A one-dimensional complex ABC with contact forces

The real line holds one particle A of mass 1 and charge −1, one particle B of mass 1 and charge 1 and one particle C of mass 1 and charge 3. H = Σpᵢ²/2mᵢ + Σgᵢⱼδ(xᵢ − xⱼ) over three pairs (ħ = 1), with the charges' products g(AB) = −1, g(AC) = −3 and g(BC) = 3. Is ABC stable, and where is the bottom E of its spectrum?

Decimal bounds, including those on the binding energy, are rounded outwards (lower ones down, upper ones up). Percentages come from the printed bounds.

A pair of reduced mass μ has the cusp exp(−κ|x|), with κ = −μg: κ(AB) = 1 × 1/2 = 1/2, κ(AC) = 3 × 1/2 = 3/2 and κ(BC) = −3 × 1/2 = −3/2. So AB is bound at −½ × 1/2 × 1 = −1/4 and AC is bound at −½ × 3/2 × 3 = −9/4.

Hall–Post: the internal kinetic energy is the sum of the pairs' relative ones with weights (mᵢ + mⱼ)/3, and each weight divides that pair's energy. Dropping the BC repulsion leaves E ≥ −(1/4)/(2/3) − (9/4)/(2/3) = −15/4 = −3.7500.

Barta: E is at least the least Hψ/ψ of any positive ψ. The product ψ of the three cusps cancels every δ, and decays in each gap at the rate a = Σκ of the pairs spanning it. With vᵢ = −∂ᵢ ln ψ/mᵢ, the three orderings up to reflection have
ordering | a | v | Hψ/ψ = −Σ½mv²
ABC | 2, 0 | −2, 2, 0 | −2 − 2 = −4
ACB | 2, −1 | −2, 3, −1 | −2 − 9/2 − 1/2 = −7
BAC | −1, 0 | 1, −1, 0 | −1/2 − 1/2 = −1
The least value, in ACB, proves E ≥ −7. The rate between B and AC is −1, so ψ is not normalizable and is no trial state.

The v need not be a gradient. Squaring ∂ᵢ + mᵢvᵢ proves E ≥ −max Σ½mv² whenever the separation speeds of two neighbours, before and after their exchange, add up to at least −2g: 2 for AB, 6 for AC and −6 for BC. The optimum rounds to this, with v reversed and negated in mirror images.
ordering | v | Σ½mv²
ABC | −1.51, 1.51, 0 | 2.2801
ACB | −1.51, 1.51, 0 | 2.2801
BAC | −0.31, −1.33, 1.65 | 2.29375
In ACB, for instance, AC has 3.02 + 2.98 = 6 with CAB and CB has −1.51 − 1.51 = −3.02 with ABC. Hence E ≥ −2.29375.

For an upper bound, let the rate in a gap depend freely on the two groups that it separates: a = 1.5 for A–BC, 0.01 for B–AC and 1.5 for C–AB.
ordering | probability, rounded to sum to 1 | v | Σ½mv² | contacts Σga
ABC | 0.0034 | −1.5, 0, 1.5 | 2.250 | −1.5 + 4.5 = 3
ACB | 0.4983 | −1.5, 1.49, 0.01 | 2.235 | −4.5 + 0.03 = −4.47
BAC | 0.4983 | −0.01, −1.49, 1.5 | 2.235 | −0.01 − 4.5 = −4.51
The unrounded entries give E ≤ −2.2299, and sums of 3, 8 and 24 such functions give −2.2494, −2.2495 and −2.2497 (0.50 s).

Against E ≤ −9/4, the energy of separated fragments, relative gaps are 67% for Hall–Post, 211% for Barta and 1.6% for the unrounded v, whose bound is −2.2861 (8 ms). Dropping the BC repulsion lowers that to −2.571.

Thresholds are −9/4 for B + AC, −1/4 for C + AB and 0 for A + BC. The upper bound is not below the value for B + AC, so stability is left open, but the binding energy cannot exceed 0.0361.